Hydrogen in a lens-shaped cavity and an electric field

Hard paraboloids keep an electron to r + z < 2 and r − z < 8, with H = −½∇² − 1/r − 0.05z, in atomic units. Enclose E, the lowest level with L_z = 1, in the 3D continuum.

Bounds are rounded outwards (lower ones down, upper ones up), as are the least and greatest ratios before they are added. Gaps come from the printed numbers.

The cavity runs from z = −4 to 1, so the free atom gives E ≥ −0.125 − 0.05.

With ξ = r + z, η = r − z and ψ = (x + iy) f(ξ)g(η), r(H − ε)ψ/ψ = α(ξ) + β(η) − 1, where
  αf = −ξf″ − 2f′ + (−0.0125ξ² − ½εξ)f,
  βg = −ηg″ − 2g′ + (0.0125η² − ½εη)g.
For positive f and g that vanish at the wall, min α + min β ≥ 1 proves E ≥ ε, and max α + max β ≤ 1 proves E ≤ ε, since (H − ε)ψ/ψ then has one sign (Barta). Put ξ = 2t in f and η = 8t in g, with derivatives in t from now on. When a quotient's numerator and denominator are expanded in t^j(1 − t)^(n − j), it is a weighted mean of the ratios of their coefficients.

At ε = 0.72:
  αf = −½t f″ − f′ − (0.72t + 0.05t²)f, and a finite α needs f″(1) = −2f′(1),
  f = (1 − t)(41 − 24t + t² + t³) = 41 − 65t + 25t² − t⁴,
  α = (65 − 39.52t + 5.23t² + 0.48t³ − 0.77t⁴ − 0.05t⁵)/(41 − 24t + t² + t³),
  with ratios 65/41 ≈ 1.5854, 285.48/181 ≈ 1.5772, 497.15/315 ≈ 1.5783, 429.05/270 ≈ 1.5891, 182.8/114 ≈ 1.6035, 30.37/19 ≈ 1.5984.
  βg = −0.125t g″ − 0.25g′ − (2.88t − 0.8t²)g, and a finite β needs g″(1) = −2g′(1),
  g = (1 − t)(2 + 6t + t² − 6t³ − 3t⁴ + 6t⁵ − 2t⁶) = 2 + 4t − 5t² − 7t³ + 3t⁴ + 9t⁵ − 8t⁶ + 2t⁷,
  β = (−1 − 3.01t − 2.43t² + 7.67t³ − 9.92t⁴ + 17.84t⁵ − 19.68t⁶ + 10.56t⁷ − 1.6t⁸)/(2 + 6t + t² − 6t³ − 3t⁴ + 6t⁵ − 2t⁶),
  with ratios −1/2 ≈ −0.5000, −11.01/22 ≈ −0.5005, −51.5/99 ≈ −0.5202, −126.12/238 ≈ −0.5299, −183.37/332 ≈ −0.5523, −155.09/276 ≈ −0.5619, −76.64/135 ≈ −0.5677, −20.26/36 ≈ −0.5628, −1.57/4 ≈ −0.3925.
Since 1.577 − 0.568 > 1, E ≥ 0.72.

At ε = 0.77:
  αf = −½t f″ − f′ − (0.77t + 0.05t²)f,
  f = (1 − t)(30 − 17t + t³) = 30 − 47t + 17t² + t³ − t⁴,
  α = (47 − 27.1t + 1.59t² + 0.85t³ − 0.77t⁴ − 0.05t⁵)/(30 − 17t + t³),
  with ratios 47/30 ≈ 1.567, 207.9/133 ≈ 1.563, 363.19/232 ≈ 1.565, 313.02/199 ≈ 1.573, 132.3/84 ≈ 1.575, 21.52/14 ≈ 1.537.
  βg = −0.125t g″ − 0.25g′ − (3.08t − 0.8t²)g,
  g = (1 − t)(2 + 8t + 2t² − 9t³ − t⁴ + 4t⁵ − t⁶) = 2 + 6t − 6t² − 11t³ + 8t⁴ + 5t⁵ − 5t⁶ + t⁷,
  β = (−1.5 − 3.16t − 3.54t² − 0.26t³ + 10.07t⁴ + 2.88t⁵ − 13.12t⁶ + 6.28t⁷ − 0.8t⁸)/(2 + 8t + 2t² − 9t³ − t⁴ + 4t⁵ − t⁶),
  with ratios −1.5/2 ≈ −0.750, −15.16/24 ≈ −0.632, −67.66/114 ≈ −0.594, −171.86/283 ≈ −0.607, −259.93/404 ≈ −0.643, −224.84/342 ≈ −0.657, −108.12/169 ≈ −0.640, −27.7/45 ≈ −0.616, −3.15/5 ≈ −0.630.
Since 1.58 − 0.59 < 1, E ≤ 0.77.

Polynomials fitted to flatten α and β do better, and are checked exactly. Numerical solutions guide the fits and each ε. The ranges are taken at ε ≈ E, and gaps are relative to the rise 0.865 above the free level. Degree 2 gave no enclosure.
degree | range of α | range of β | lower | upper | relative gap | seconds
3 | 0.087 | 0.35 | 0.68 | 0.89 | 0.24 | 0.09
4 | 0.0086 | 0.26 | 0.68 | 0.85 | 0.20 | 0.2
6 | 2.3e-5 | 0.014 | 0.7374 | 0.7438 | 0.0074 | 0.1
8 | 3.6e-8 | 3.5e-4 | 0.74032 | 0.74049 | 2.0e-4 | 0.2
11 | 2.0e-12 | 7.4e-7 | 0.74040843 | 0.74040878 | 4.0e-7 | 0.2
15 | 2.0e-15 | 7.6e-11 | 0.740408605716 | 0.740408605754 | 4.4e-11 | 0.2
α and β approach the separation constants 1.577 and −0.577 (uncertified).

Varying the coefficient of z:
coefficient of z | lower | upper
0.05 | 0.55855 | 0.55856
0 | 0.65100 | 0.65101
−0.05 | 0.74040 | 0.74041
−0.1 | 0.82663 | 0.82664
E is concave in that coefficient, so at −0.05 the chords give −1.789 ≤ ⟨z⟩ ≤ −1.724.